Ground state of 22 particles with the Riesz repulsion 1/r² on an open cylinder

22 identical classical particles lie on the cylinder ρ = 1, 0 ≤ z ≤ 2 (ρ is the distance from the z axis). Each of the 231 pairs adds v = 1/r², with r the straight-line distance. Enclose the lowest energy E₀ over all configurations.

Bounds, including the cost of any other n, are rounded outwards (lower ones down, upper ones up). Gaps come from the printed bounds.

The tangent in r² at r = 2.05 gives v ≥ 0.4759 − 0.056622r² (rounded outwards). All points lie in a ball of squared radius 2, so Σ_pairs r² ≤ 968, and E₀ ≥ 55.1. A regular 22-gon at ρ = 1 has the distances 0.285, 0.563, 0.831, 1.081, 1.31, 1.511, 1.683, 1.819, 1.919, 1.98, 2. Unrounded, they give v = 12.34, 3.150, 1.449, 0.8553, 0.5830, 0.4377, 0.3533, 0.3021, 0.2716, 0.2552, 0.2500, so E₀ ≤ 443.

The best of 600 numerical descents (point group C2), with its particles grouped by place on the meridian, and with distances and energies from the unrounded positions:
particles | ρ | z | azimuths φ (°) | nearest r | Σv within
8 | 1 | 0 | 0 45 90 135 180 225 270 315 | 0.763 | 21.001
6 | 1 | 0.99 to 1 | 52 112 172 232 292 352 | 1 | 8.749
8 | 1 | 2 | 22 68 112 157 202 248 292 337 | 0.76 to 0.77 | 21.001
Pairs between rows add 21.465 (1 with 2), 11.314 (1 with 3), 21.465 (2 with 3). The total, verified and rounded up, gives E₀ ≤ 104.995.

Let K(x, x′) = Σ_m K_m(s, s′) cos m(φ − φ′), s being the place on the meridian. If each K_m is a positive semidefinite form in a few functions of s, then Σ_ij K, with i = j included, is a sum of squares. Subtracting it and sharing the one-body terms among the pairs gives E₀ ≥ 231 min [v − 2K(x, x′) + W(x) + W(x′)] with W = −K(x, x)/21. With functions adapted to the trial configuration above, a semidefinite program picks K at sampled positions, and the minimum is then bounded rigorously on small cells that cover all positions. Its dual, the relaxed optimum, is a pair distribution that no configuration need have. The table gives its (uncertified) particle count and mean z in zones cut midway between the rows above. Gaps are relative to 22a|v′(a)| = 75.2, with a = 0.765 the median nearest distance.
functions for m = 0, 1, … | relaxed optimum | lower bound | gap | seconds
4 3 2 | 9.25 at ≈0, 3.5 at 1, 9.25 at 2 | 84.6 | 27% | 5.6
5 3 3 3 1 | 8.79 at ≈0, 4.38 at 1, 8.83 at 2 | 96.52 | 11% | 6.6
6 5 5 4 4 3 2 | 7.95 at ≈0, 6.1 at 1, 7.95 at 2 | 104.206 | 1.0% | 7.5
8 7 7 7 6 6 5 4 3 2 | 7.89 at ≈0, 6.23 at 1, 7.88 at 2 | 104.917 | 0.10% | 12
11 10 10 9 9 9 8 7 7 6 5 4 3 | 7.92 at ≈0, 6.16 at 1, 7.92 at 2 | 104.949 | 0.061% | 25

A harmonic costs nothing on a thin ring where its own sum vanishes. On the trial's first row of 8, the unrounded angles give Σ_ij cos m(φ − φ′) = 0, 0.0007, 0, 1×10⁻⁵, 0, 0.01, 0, 63.98, 0, 0.02, 0, 0.0001 for m = 1 to 12. Of the best kernel's gap of 0.046 (with shares from unrounded values), 45% is the trial's Σ_ij K, led by m = 0 (27%), m = 6 (14%) and m = 8 (3%). Passing from sampled positions to whole cells loses 38%, and the rest is pairs above the minimum.

The number n of particles with 0.5 < z < 1.5 is 6 in the trial and 6.16 in the best kernel's relaxed optimum. Once n is fixed, pairs with two, one or no particles there can have separate minima. For n = 6 a new kernel gives 15 × 0.369286 + 96 × 0.453444 + 120 × 0.465879 ≥ 104.975. One more kernel is made for n = 0 to 5 together and one for n = 7 to 22 together (65 s in all), and each n takes the best bound from any kernel, the earlier ones included:
n | E, at least
0 to 3 | 107.667
4 | 106.844
5 | 105.771
6 | 104.975
7 | 105.416
8 | 106.486
9 to 22 | 107.536
Every ground state thus has n = 6, and any other n costs at least 0.42 more. In all, 104.975 ≤ E₀ ≤ 104.995, a gap of 0.027% against the tangent's 66%.